Effective mass along ∇x from the ground state's density, in a centred rectangular lattice with plane group c2mm

In the infinite continuum, H = −∇² + (∇²√ρ)/√ρ has ground state √ρ, where

ρ = 1 − 0.25 C₁ − 0.35 C₂
C₁ = cos x cos y
C₂ = cos 2x

The coordinates are the phases of the reciprocal basis vectors, in which ∇² = ∂x² + 1.5∂y². For small k along ∇x the lowest band is φ|k|². Bound φ = m/m*, which is also a mean-field condensate's superfluid fraction at this density.

Bounds are rounded outwards (lower ones down, upper ones up). Percentages come from the printed numbers.

For periodic u, the state √ρ exp(iκ(x + u)) has energy κ²J, where J = ⟨ρ|∇(x + u)|²⟩ is a mean over the cell. The best u is exact to order κ², so φ = min J. Subdivision and a term-by-term estimate prove 0.4 ≤ ρ ≤ 1.38, so φ ≥ 0.4. By Cauchy–Schwarz, any conserved current also gives a lower bound. A uniform one gives φ ≥ 1/⟨1/ρ⟩ ≥ 0.90, and straight streamlines (Leggett) the mean of each line's harmonic mean, φ ≥ 0.90. At fixed x, ρ averages to 1 − 0.35 cos 2x, so the best u(x) gives the harmonic mean of that, φ ≤ 0.937.

Any u has a residual r = ∇·ρ∇(x + u), and correcting it would lower J by exactly ⟨r (−∇·ρ∇)⁻¹ r⟩. Replacing ρ there by its extremes puts the minimum between J − R/0.4 and J − R/1.38, where R = ⟨r (−∇²)⁻¹ r⟩. These five waves are needed, with −∇²f = tf:

wave | t | mean square
f₁ = sin x cos y | 2.5 | 1/4
f₂ = sin 2x | 4 | 1/2
f₃ = sin 2x cos 2y | 10 | 1/4
f₄ = sin 3x cos y | 10.5 | 1/4
f₅ = sin 4x | 16 | 1/2

∇x·∇C₁ = −f₁ and ∇x·∇C₂ = −2 f₂. So u = 0 has r = 0.25 f₁ + 0.7 f₂ and R = 0.25²×(1/4)/2.5 + 0.7²×(1/2)/4 ≈ 0.06750, giving 0.831 ≤ φ ≤ 0.952, which gains nothing from below. Next vary u in f₁ and f₂.

−∇·(C₁∇f₁) = (1/2) f₂ + (5/4) f₃
−∇·(C₂∇f₁) = −(1/4) f₁ + (9/4) f₄
−∇·(C₁∇f₂) = f₁ + 3 f₄
−∇·(C₂∇f₂) = 4 f₅

With coefficients c₁ and c₂, J = 1 − 0.125 c₁ − 0.7 c₂ + 0.646875 c₁² − 0.125 c₁c₂ + 2 c₂². Near its minimum, u = 0.11 f₁ + 0.18 f₂ has J ≈ 0.93040 and
r = 0.010375 f₁ − 0.00625 f₂ + 0.034375 f₃ + 0.221625 f₄ + 0.252 f₅.
Then R ≈ 0.00320 (its largest parts being 62% from f₅, 37% from f₄ and 0.92% from f₃), so 0.9224 ≤ φ ≤ 0.9281. The best u has the symmetry of ∇x·∇ρ, and all such waves up to a cutoff give:

symmetrized waves in u | J ≤ | φ ≥ | φ ≤ | width/(1 − φ) | time
2 with t ≤ 4 | 0.9304 | 0.9224 | 0.9281 | 7.7% | 0.9 ms
5 with t ≤ 14.5 | 0.9291 | 0.9232 | 0.9275 | 5.8% | 0.6 ms
11 with t ≤ 36 | 0.926457 | 0.926413 | 0.926445 | 0.043% | 0.7 ms
25 with t ≤ 74.5 | 0.9264356 | 0.9264328 | 0.9264348 | 0.0027% | 0.7 ms

So 1.0794067 ≤ m*/m ≤ 1.0794092. Second order in ρ − 1 gives 1 − 0.06750, which is provably too high, by about 8.2% of 1 − φ. Along ∇y, φ lies in [0.9898, 0.9899], so that direction is lighter.

Changing the modulation gives:

ρ | second order | certified φ
1 − 0.125 C₁ − 0.175 C₂ | 0.9831 | [0.9826, 0.9827]
1 + 0.125 C₁ + 0.175 C₂ | 0.9831 | [0.9831, 0.9832]
1 − 0.35 C₂ | 0.9388 | [0.9367, 0.9368]
1 − 0.25 C₁ | 0.9938 | [0.9937, 0.9938]